The 5gπ level of NH⁷⁺ at R = 2 bohr

An electron in ℝ³ has H = −½Δ − 7/r_A − 1/r_B in atomic units, with A and B fixed 2 apart. In ξ = (r_A+r_B)/2 and η = (r_B−r_A)/2, 5gπ has axial angular momentum m = 1, no node in ξ and 3 nodes in η. We enclose the 5gπ eigenvalue E.

Bounds are rounded outwards (lower ones down, upper ones up). Gaps and percentages come from the printed numbers, unless stated otherwise.

At R = 0 the level is the 5g state of charge 8, at −32/25. 2pπ, 3dπ, 4fπ and 5gπ never cross, so at large R they end at −49/8 (n = 2 on A), −49/18 (n = 3 on A), −49/32 (n = 4 on A) and −49/50 (n = 5 on A), 5gπ with parabolic numbers n₁ = 0, n₂ = 3. The united-atom series −32/25 − (544/61875)R² estimates −1.31517, without proof.

With E = −(1/2)p², 2r_Ar_B(H−E) splits into
X = −∂(ξ²−1)∂ + 1/(ξ²−1) + p²(ξ²−1) − 16ξ on ξ > 1 and Y = −∂(1−η²)∂ + 1/(1−η²) + p²(1−η²) − 12η on |η| < 1.
Let α be X's lowest eigenvalue, and β Y's fourth. Both grow with p, and they cancel at the p of 5gπ. So any p and λ with α ≥ λ ≥ −β prove E ≥ −(1/2)p², and the reverse inequalities prove the reverse.

For a lower bound take p = 1.63 and λ = −22.1, and put ν = 16/2p = 800/163 and x = 3.26(ξ−1). Expand in Laguerre functions, f = √x e^(−x/2) Σ cₖLₖ⁽¹⁾(x), whose squared norms go as the binomials C(k+1,1). X is the diagonal 6.52(k+1) − ν(ν−1) − 16, plus D†D with D = x d/dx + x/2 − 637/163, minus 1.63/(x+6.52). D†D is a sum of squares that link neighbouring k. The last term is −1/4 plus more squares, since f²x/(x+6.52) is the minimum of (f−d)² + xd²/6.52 over a second series d with coefficients dₖ. Dropping the squares that reach k ≥ 3 can only lower X + 22.1. It leaves a diagonal tail ≥ 12.7 and this form, exact in the proof and rounded here:
−6.810c₀² − 0.5805c₁² + 18.69c₂² + (3.408c₀ + 2c₁)² + 2(2.408c₁ + 3c₂)² + 0.25(c₀ − d₀)² + 0.5(c₁ − d₁)² + 0.75(c₂ − d₂)² + 0.07669(d₀ − d₁)² + 0.2301(d₁ − d₂)².
Gaussian elimination, here and below on the exact form, gives the pivots 0.327 (d₀), 4.86 (c₀), 0.788 (d₁), 5.74 (c₁), 0.910 (d₂), 0.864 (c₂). Each negative one counts an eigenvalue under λ, and with no negative pivot, α ≥ −22.1.

On series Σ (2l+1)uₗPₗ⁽¹⁾(η) of associated Legendre functions, Y − 22.1 has the form Σ C(l+1,2)[(2l+1)(l²+l−34.1)uₗ² + 12(l+2)(uₗ−uₗ₊₁)² + 2.6569(l+2)(l+3)(uₗ−uₗ₊₂)²/(2l+3)]. Dropping the squares that reach l ≥ 8 leaves a tail ≥ 37.9 and this symmetric 7×7 band matrix:
l | diagonal | to l+1 | to l+2 | pivot
1 | −53.92 | −36 | −6.377 | −53.9
2 | −218.7 | −144 | −22.77 | −195
3 | −364.7 | −360 | −53.14 | −264
4 | −64.78 | −720 | −101.4 | 386
5 | 1528 | −1260 | −171.7 | 442
6 | 5534 | −2016 | – | 870
7 | 11386 | – | – | 3710
With 3 negative pivots, β ≥ 22.1 and E ≥ −(1/2)(1.63)² ≥ −1.329.

For an upper bound keep every square, but set the coefficients with k ≥ 3 or l ≥ 8 to zero, which can only raise α and β. At p = 1.61, λ = −22.2 and ν = 800/161, X + 22.2 gives
−7.331c₀² − 1.783c₁² + 16.65c₂² + (3.469c₀ + 2c₁)² + 2(2.469c₁ + 3c₂)² + 3(1.469c₂)² + 0.25(c₀ − d₀)² + 0.5(c₁ − d₁)² + 0.75(c₂ − d₂)² + 0.07764(d₀ − d₁)² + 0.2329(d₁ − d₂)² + 0.4658d₂²,
which is about −4.7 at (d₀, c₀, d₁, c₁, d₂, c₂) = (2, 4, −1, −3, 0, 1), so α < −22.2. Y − 22.2 gives Σ C(l+1,2)[(2l+1)(l²+l−34.2)uₗ² + 12(l+2)(uₗ−uₗ₊₁)² + 2.5921(l+2)(l+3)(uₗ−uₗ₊₂)²/(2l+3)]:
l | diagonal | to l+1 | to l+2 | pivot
1 | −54.38 | −36 | −6.221 | −54.4
2 | −220.8 | −144 | −22.22 | −197
3 | −370.3 | −360 | −51.84 | −270
4 | −76.81 | −720 | −98.97 | 364
5 | 1506 | −1260 | −167.5 | 342
6 | 5766 | −2016 | – | −312
7 | 14748 | – | – | 38357
With 4 negative pivots, β < 22.2 and E < −1.296.

Keeping N Laguerre and L Legendre terms, and tuning p, gives these bounds on E. The spreads are the distances between the two bounds on α, and on β, at the true p.
N | L | α spread | β spread | lower | upper | gap/(−E) | time
0 | 0 | – | – | −4.78 | none | – | 7 ms
2 | 5 | 3 | 3 | −1.57 | −1.19 | 29% | 10 ms
3 | 7 | 0.2 | 0.04 | −1.325 | −1.309 | 1.2% | 8 ms
4 | 9 | 0.0007 | 4×10⁻⁵ | −1.315693 | −1.315646 | 0.0036% | 8 ms
5 | 9 | 3×10⁻⁶ | 4×10⁻⁵ | −1.3156710 | −1.3156680 | 0.00023% | 9 ms
5 | 11 | 3×10⁻⁶ | 1×10⁻⁸ | −1.31566826 | −1.31566807 | 1.4×10⁻⁵% | 10 ms
6 | 11 | 7×10⁻⁸ | 1×10⁻⁸ | −1.3156681708 | −1.3156681658 | 3.8×10⁻⁷% | 10 ms
The first row, with no squares, solves 4p + 8/p − 64/p² = 8.25. With long cuts but one whole group of squares omitted, the bound is −3.04 without 12(1−η) (131% too low), −1.76 without D†D (34% too low), −1.42 without p²(1−η²) (7.9% too low) and −1.3227 without the differences of the dₖ (0.53% too low). The estimate −1.31517 was 0.038% too high.

Uncertified, the eigenfunctions of X and Y for 5gπ have ⟨ξ⟩ = 2.758, ⟨ξ²⟩ = 8.366, ⟨η⟩ = −0.129 and ⟨η²⟩ = 0.476. So ⟨1/r_A⟩ = (2.758 − 0.129)/(8.366 − 0.476) = 0.333, ⟨1/r_B⟩ = (2.758 + 0.129)/(8.366 − 0.476) = 0.366. Their unrounded values give ⟨−½Δ⟩ = 1.38 and, by the virial theorem, dE/dR = −0.034.

Changing the number of η nodes from 3, cuts that reach a gap of 0.01% before rounding give:
level | ξ, η nodes | p | N | L | E
2pπ | 0, 0 | 3.6 | 2 | 8 | [−6.6118, −6.6113]
3dπ | 0, 1 | 2.6 | 3 | 8 | [−3.2998, −3.2996]
4fπ | 0, 2 | 2.0 | 4 | 8 | [−2.0592, −2.0590]
5gπ | 0, 3 | 1.6 | 4 | 9 | [−1.3157, −1.3156]
6hπ | 0, 4 | 1.3 | 5 | 9 | [−0.90099, −0.90096]